Relaxation rate of a facilitated spin chain

In equilibrium the sites of an infinite chain independently hold 0 or 1, with probabilities 1/2 and 1/2. Site i is redrawn at rate 1 if at least one of the sets {i − 1, i + 3}, {i + 1, i + 3} and {i + 2, i + 3} holds only 1's, and is frozen otherwise. Bound the generator's gap Δ.

All bounds are rounded outwards (lower ones down, upper ones up).

Minus the generator is H = Σhᵢ, where hᵢ = g(1 − average over site i), and the rate g depends on the context, which is written with a dot for that site. A site with 111 on its right is always mobile, so that string can spread to free any site, and only constants are invariant.

On 2 free sites (in parentheses) between fixed ones, the nonzero blocks of H are
0(00,01,10,11)011: [[1,−1,0,0], [−1,2,0,−1], [0,0,1,−1], [0,−1,−1,2]]/2, characteristic polynomial x(x − 1)(2x² − 4x + 1), eigenvalues 0, (2 − √2)/2, 1, (2 + √2)/2
0(00,01)101 (and 12 more with this spectrum): [[1,−1], [−1,1]]/2, eigenvalues 0, 1
0(00,01,10,11)111 (and 2 more with this spectrum): [[2,−1,−1,0], [−1,2,0,−1], [−1,0,2,−1], [0,−1,−1,2]]/2, eigenvalues 0, 1 (×2), 2

On 3 free sites, the slowest blocks of H are
0(000,001,010,011)011 (and 3 more with this spectrum): [[1,−1,0,0], [−1,2,0,−1], [0,0,1,−1], [0,−1,−1,2]]/2, characteristic polynomial x(x − 1)(2x² − 4x + 1), eigenvalues 0, (2 − √2)/2, 1, (2 + √2)/2
0(000,001,010,011,100,101,110,111)111: [[2,−1,−1,0,0,0,0,0], [−1,3,0,−1,0,−1,0,0], [−1,0,3,−1,0,0,−1,0], [0,−1,−1,3,0,0,0,−1], [0,0,0,0,2,−1,−1,0], [0,−1,0,0,−1,3,0,−1], [0,0,−1,0,−1,0,3,−1], [0,0,0,−1,0,−1,−1,3]]/2, characteristic polynomial x(x − 1)²(x − 2)²(2x³ − 10x² + 14x − 5), eigenvalues 0, 0.548, 1 (×2), 1.60, 2 (×2), …
0(001,011)010 (and 16 more with this spectrum): [[1,−1], [−1,1]]/2, eigenvalues 0, 1
0(001,011,101,111)110 (and 7 more with this spectrum): [[2,−1,−1,0], [−1,2,0,−1], [−1,0,2,−1], [0,−1,−1,2]]/2, eigenvalues 0, 1 (×2), 2

Upper bounds. A test function Σₓe^(ikx)uₓ gives Δ ≤ f/S, its Dirichlet form over its variance, per site. Below, [w] is 1 where the string w occurs and 0 elsewhere. For u = [000000] at k = 0, f sums probability × rate × |change|² over one direction of each move that contributes: 00000(1→0)011 1/512 × 1/2 × 4; 00000(1→0)101 1/512 × 1/2 × 1; 00000(1→0)111 1/512 × 1/2 × 1; 10000(1→0)011 1/512 × 1/2 × 1. S is the Fourier sum of the covariances at all distances. The best few distinct bounds from each length of string, with k the best multiple of π/2 or π/3 for each u:
u | mean | covariance at distance 0, 1, … | k | S | f | Δ ≤
[0] | 1/2 | 1/4 | 0 | 1/4 | 7/64 | 7/16
[00] | 1/4 | 3/16, 1/16 | 0 | 5/16 | 1/8 | 2/5
[01] | 1/4 | 3/16, −1/16 | π | 5/16 | 11/64 | 11/20
[000] | 1/8 | 7/64, 3/64, 1/64 | 0 | 15/64 | 9/128 | 3/10
[100] | 1/8 | 7/64, −1/64, −1/64 | π/2 | 9/64 | 9/128 | 1/2
[0000] | 1/16 | 15/256, 7/256, 3/256, 1/256 | 0 | 37/256 | 7/256 | 7/37
[00000] | 1/32 | 31/1024, 15/1024, 7/1024, 3/1024, … | 0 | 83/1024 | 7/512 | 14/83
[000000] | 1/64 | 63/4096, 31/4096, 15/4096, 7/4096, … | 0 | 177/4096 | 7/1024 | 28/177
Optimizing u on 2, 3, 7, 9 sites (2, 4, 64, 256 parameters, 0.3 s) gives Δ ≤ 0.394, 0.296, 0.0854, 0.0735 at k = 0.

Lower bounds. Let εₘ be the least nonzero level of m consecutive terms with the worst fixed boundary. Terms more than 3 apart commute, so their products are ≥ 0, and ‖h‖ ≤ 1. Squaring the block and adding its translates, as Knabe did, then gives Δ ≥ (mεₘ − 3²)/(m − 3), which no length below makes positive. More flexibly, a semidefinite program makes Σᵢⱼhᵢhⱼ/(m − |i − j|) − γΣhᵢ/m + Y⊗1 − 1⊗Y ≥ 0 on the block, where Y acts on the excited states of m − 1 terms, within each class of strings that they connect. Over all translates Y cancels and only distant products are missing, so H² ≥ γH and Δ ≥ γ.
m | largest matrix | εₘ ≥ | that boundary | unknowns in Y | γ | seconds
4 | 16 | 0.1254 | 0…011 | 145 | fails (≈ −0.60) | 0.06
5 | 32 | 0.0711 | 0…011 | 636 | fails (≈ −0.43) | 0.2
6 | 64 | 0.0682 | 0…101 | 2578 | fails (≈ −0.38) | 4
7 | 128 | 0.0457 | 0…011 | – | not run | 0.1
8 | 256 | 0.0361 | 0…011 | – | not run | 0.2

So Δ ≤ 0.0735, and none of these lower bounds is positive.